Weighted clusters for the spin-1/2 Heisenberg model on the NiAs net

Spins 1/2 sit on the infinite NiAs net (octahedral and trigonal-prismatic sites). Its 3D cell has four sites (A1, A2, B1, B2), and B1(1,0,0) is B1 shifted by (1,0,0) cells. Each cell's twelve bonds are equivalent, with J = 1: A1–B1, A1–B1(1,0,0), A1–B1(0,−1,0), A1–B2, A1–B2(−1,0,0), A1–B2(0,1,0), A2–B1, A2–B1(1,0,0), A2–B1(0,−1,0), A2–B2(0,0,−1), A2–B2(−1,0,−1), A2–B2(0,1,−1).
H = Σ J Sᵢ·Sⱼ counts each bond once, with ħ = 1. Bound the ground-state energy per site, e.

Bounds are rounded outwards (lower ones down, upper ones up), and a tiny safety margin can shift even round values. Gaps and percentages come from the printed numbers.

Let c be the mean of ⟨S·S⟩ over the bonds. Then e = 3c. Adding angular momenta shows 6c ≥ −2 on a six-arm star (A1, B1, B2, B1(1,0,0), B1(0,−1,0), B2(−1,0,0), B2(0,1,0)). Multiplying by 0.5 gives e ≥ −1.0000.

Any state bounds e from above. These repeat a unit along the given cell vectors, perhaps with commuting or disjoint gates on top, so that interval arithmetic can evaluate them on the infinite lattice.
optimized unit | repeated by | e ≤
four unentangled spins | (1,0,0) (0,1,0) (0,0,1) | −0.75 + 10⁻⁶
four spins with 12 commuting gates exp(−iθSᶻSᶻ), one a bond, in local axes | (1,0,0) (0,1,0) (0,0,1) | −0.8848
one 16-site cluster | (1,2,0) (1,0,1) (1,0,−1) | −0.8341
one 16-site cluster joined by four 4-site gates | (2,2,0) (1,0,1) (1,0,−1) | −0.8716

For Anderson's cluster bound, spread one cell's total coupling, 12 for c, over the matching terms in a cluster, to make an operator W. Averaged over its symmetry copies, ⟨W⟩ = 4e in the ground state, so e ≥ λ/4 for its lowest eigenvalue λ. The weights can be tuned, and other terms added with weights that cancel over equivalent places, since neither changes that average. These are six of 50 clusters tried with tuned weights, each the best trade-off of bound and simplicity in its size range, except V, picked as a weaker contrast:
I, A1 with four of its six neighbours: A1, B1, B2, B1(1,0,0), B1(0,−1,0)
II, A1 with its six neighbours: A1, B1, B2, B1(1,0,0), B1(0,−1,0), B2(−1,0,0), B2(0,1,0)
III, a square with seven of its 15 neighbours: A1, B1, A2, B1(1,0,0), B1(0,−1,0), B2(0,1,0), B2(0,1,−1), B2, B2(−1,0,0), B2(0,0,−1), B2(−1,0,−1)
IV, a square with seven of its 15 neighbours and two further sites: A1, B1, A2, B1(1,0,0), B1(0,−1,0), B2(0,1,0), B2(0,1,−1), A1(0,0,−1), A2(0,0,1), B2, B2(−1,0,0), B2(0,0,−1), B2(−1,0,−1)
V, B1 with its six neighbours and six further sites: B1, A1, A2, A1(−1,0,0), A1(0,1,0), A2(−1,0,0), A2(0,1,0), B1(1,0,0), B1(−1,0,0), B1(0,1,0), B1(0,−1,0), B1(1,1,0), B1(−1,−1,0)
VI, A1 with its six neighbours and eight further sites: A1, B1, B2, B1(1,0,0), B1(0,−1,0), B2(−1,0,0), B2(0,1,0), A2, A2(0,0,1), B1(0,0,1), B2(0,0,−1), B1(1,0,1), B1(0,−1,1), B2(−1,0,−1), B2(0,1,−1)

The table has certified lower bounds on e, with the number of free weights in brackets. The gap is from a row's best bound to the best trial state's energy, relative to that energy's magnitude, 0.8848.
cluster | sites | bonds | equal weights | tuned weights | added pair terms | added four-site terms | gap | seconds
I | 5 | 4 | −1.1251 | −1.1251 (2) | −1.1251 (3) | −1.1251 (4) | 27% | <0.1
II | 7 | 6 | −1.0001 | none free | none free | none free | 13% | <0.1
III | 11 | 12 | −0.9921 | −0.9916 (1) | −0.9916 (2) | −0.9915 (10) | 12% | 0.2
IV | 13 | 18 | −1.0604 | −0.9913 (2) | −0.9848 (5) | −0.9845 (40) | 11% | 2
V | 13 | 18 | −1.1837 | −0.9992 (1) | −0.9986 (3) | −0.9984 (13) | 13% | 1
VI | 15 | 18 | −0.9893 | −0.9880 (2) | −0.9843 (6) | not run | 11% | 10
On VI, tuned weights close 1.2% of the gap from −0.9893 and added pair terms 3.5%. The 11 sites of III beat the 13 of V by 0.0069.

Number the sites of III from 1 to 11. Each row's terms share its weight evenly.
for | terms | equal weight | mean in a ground state of that W | tuned weight
c | 1–2, 1–4, 1–5, 2–3, 3–4, 3–5 | 6 | −0.323 | 6.2
c | 1–6, 1–8, 1–9, 3–7, 3–10, 3–11 | 6 | −0.338 | 5.8
Equal weights let c be −0.338 on 1–6 but −0.323 on the equivalent 1–2. Tuning gives these two terms the weights 0.97 and 1.0, and both means become −0.331 in a mixture of the tuned W's lowest states. For total Sᶻ = 3/2, 5/2, 7/2, 9/2, 11/2, W's lowest levels are −3.9664, −3.9664, −3.9664, −0.7923, 3.0000, and no other sector goes below the least of them. With these rounded weights, interval Cholesky factorization proves W ≥ −3.9664, so e ≥ −0.9916.

The best lower bound is the table's entry for VI with added pair terms, whose certificate isn't printed. So −0.9843 ≤ e ≤ −0.8848, which is 0.1348 to 0.2343 below the unentangled state's −0.75. Quantum Monte Carlo on 1024 sites at temperature 1/40 gives an uncertified −0.9026 ± 0.0002, 82% of the way from the lower bound to the upper.